Sums of squares for a spin-½ chain with XIZ, XYY and YYX terms

Each site n ∈ ℤ has a spin ½, with Pauli matrices Xₙ, Yₙ, Zₙ, and

H = Σₙ [−XₙZₙ₊₂ + 0.5 XₙYₙ₊₁Yₙ₊₂ + YₙYₙ₊₁Xₙ₊₂].

Bound the ground-state energy per site, e, by writing H as a constant plus squares.

Bounds are rounded outwards (lower ones down, upper ones up). Gaps come from the printed numbers.

Term by term, e ≥ −2.5. Anticommuting terms do better, with a term shared among its translates where that helps: (−0.5X₁Z₃ + (1/6)X₁Y₂Y₃ + (1/6)X₂Y₃Y₄ − 0.5X₃Z₅ + (1/6)X₃Y₄Y₅)² = 7/12 and ((1/3)Y₁Y₂X₃ + (1/3)Y₂Y₃X₄ + (1/3)Y₃Y₄X₅)² = 1/3, so e ≥ −√(7/12) − √(1/3) ≥ −1.342.

A square A†A has a nonnegative mean, and a Pauli string's lies in [−1, 1]. Write ≃ for equality once summed over translates.
A = 9 − 2iY₂ − X₁Z₃ − 2X₂Z₄ + 5Y₁Y₂X₃ − 3X₂Y₃Y₄ + 4Y₂Y₃X₄ + 6Y₃Y₄X₅ has A†A = 176 − 18X₁Z₃ − 36X₂Z₄ − 32Z₂Z₄ − 36X₂X₅ + 90Y₁Y₂X₃ + 10Z₁Y₂Y₃ − 54X₂Y₃Y₄ + 72Y₂Y₃X₄ + 4Z₂Y₃Y₄ + 108Y₃Y₄X₅ + 4X₁X₂Z₃Z₄ − 30Y₁Z₂Z₃Y₄ ≃ 176 − 54X₁Z₃ − 32Z₁Z₃ − 36X₁X₄ − 54X₁Y₂Y₃ + 270Y₁Y₂X₃ + 14Z₁Y₂Y₃ + 4X₁X₂Z₃Z₄ − 30Y₁Z₂Z₃Y₄.
B = 10 + 2iY₂ − 5X₁Z₃ − Z₁Z₃ − 5X₃Z₅ + X₁Y₂Y₃ + 4X₂Y₃Y₄ + 4Y₂Y₃X₄ + 2X₃Y₄Y₅ + Y₃Y₄X₅ has B†B = 193 − 100X₁Z₃ − 20Z₁Z₃ + 32Z₂Z₄ − 100X₃Z₅ + 4Z₃Z₅ + 8X₁X₄ + 8X₂X₅ + 20X₁Y₂Y₃ − 2Y₁Y₂X₃ + 80X₂Y₃Y₄ + 80Y₂Y₃X₄ − 16Z₂Y₃Y₄ + 40X₃Y₄Y₅ + 20Y₃Y₄X₅ + 10Z₃Y₄Y₅ + 16Y₂Z₃Z₄Y₅ + 2X₁Y₂Y₄X₅ ≃ 193 − 200X₁Z₃ + 16Z₁Z₃ + 16X₁X₄ + 140X₁Y₂Y₃ + 98Y₁Y₂X₃ − 6Z₁Y₂Y₃ + 16Y₁Z₂Z₃Y₄ + 2X₁Y₂Y₄X₅.
The summand of H is then ≃ 0.00211 A†A + 0.00439 B†B − 1.21863 − 0.00806 X₁Z₃ − 0.00272 Z₁Z₃ + 0.00572 X₁X₄ − 0.00066 X₁Y₂Y₃ + 0.00008 Y₁Y₂X₃ − 0.0032 Z₁Y₂Y₃ − 0.00844 X₁X₂Z₃Z₄ − 0.00694 Y₁Z₂Z₃Y₄ − 0.00878 X₁Y₂Y₄X₅, so e ≥ −1.26323, after subtracting the sizes of the leftover strings.

Matrix-product states of bond dimension χ give e ≤ −0.891 (χ = 2), −0.978 (χ = 4), −0.996 (χ = 8), −1.002 (χ = 16) and −1.004 (χ = 32). From its unrounded means, the best has ⟨A†A⟩ = 43 and ⟨B†B⟩ = 30. With their weights these contribute 0.091 + 0.132 = 0.223 to its excess of about 0.259 over −1.26323, and the leftover strings the rest. The best product state found has −0.676, which puts the correlation energy at about 0.328. Gaps to −1.004 below are fractions of that.

A semidefinite program finds the best squares built from all strings, of limited length, in a window of sites, with leftover terms of H bounded by their size:

most factors | most sites spanned | window | strings | e ≥ | gap | time
1 | 1 | 4 | 13 | −2.5 | 456% | 0.01 s
1 | 1 | 12 | 37 | −2.5 | 456% | 0.02 s
2 | 2 | 4 | 40 | −1.605 | 183% | 0.02 s
2 | 2 | 10 | 112 | −1.478 | 145% | 0.3 s
2 | 3 | 6 | 100 | −1.239 | 72% | 0.2 s
3 | 3 | 4 | 112 | −1.451 | 136% | 0.1 s
3 | 3 | 6 | 208 | −1.161 | 48% | 3 s
2 | 3 | 10 | 184 | −1.233 | 70% | 3 s

So −1.161 ≤ e ≤ −1.004. The lower bound comes from the row (3, 3, 6), by a separate certificate that is not printed. The row (2, 3, 6) falls from −1.239 to −1.408 when the squares may not use Yₙ anywhere, −1.352 without XₙXₙ₊₂, −1.348 without YₙXₙ₊₂, −1.320 without YₙXₙ₊₁, −1.313 without ZₙZₙ₊₂, −1.281 without XₙYₙ₊₂, −1.254 without XₙYₙ₊₁ and −1.246 without XₙZₙ₊₁. Other strings, which it uses no more than these, were not tested.

uncertified mean | best row's optimum | trial state
XₙZₙ₊₂ | 0.489 | 0.445
XₙYₙ₊₁Yₙ₊₂ | −0.310 | −0.270
YₙYₙ₊₁Xₙ₊₂ | −0.517 | −0.425
ZₙZₙ₊₂ | 0.184 | 0.150
XₙXₙ₊₃ | 0.179 | 0.147
ZₙYₙ₊₁Yₙ₊₂ | 0.380 | 0.285
XₙXₙ₊₁Zₙ₊₂Zₙ₊₃ | 0.279 | 0.250
YₙZₙ₊₁Zₙ₊₂Yₙ₊₃ | 0.183 | 0.123
XₙYₙ₊₁Yₙ₊₃Xₙ₊₄ | 0.288 | 0.156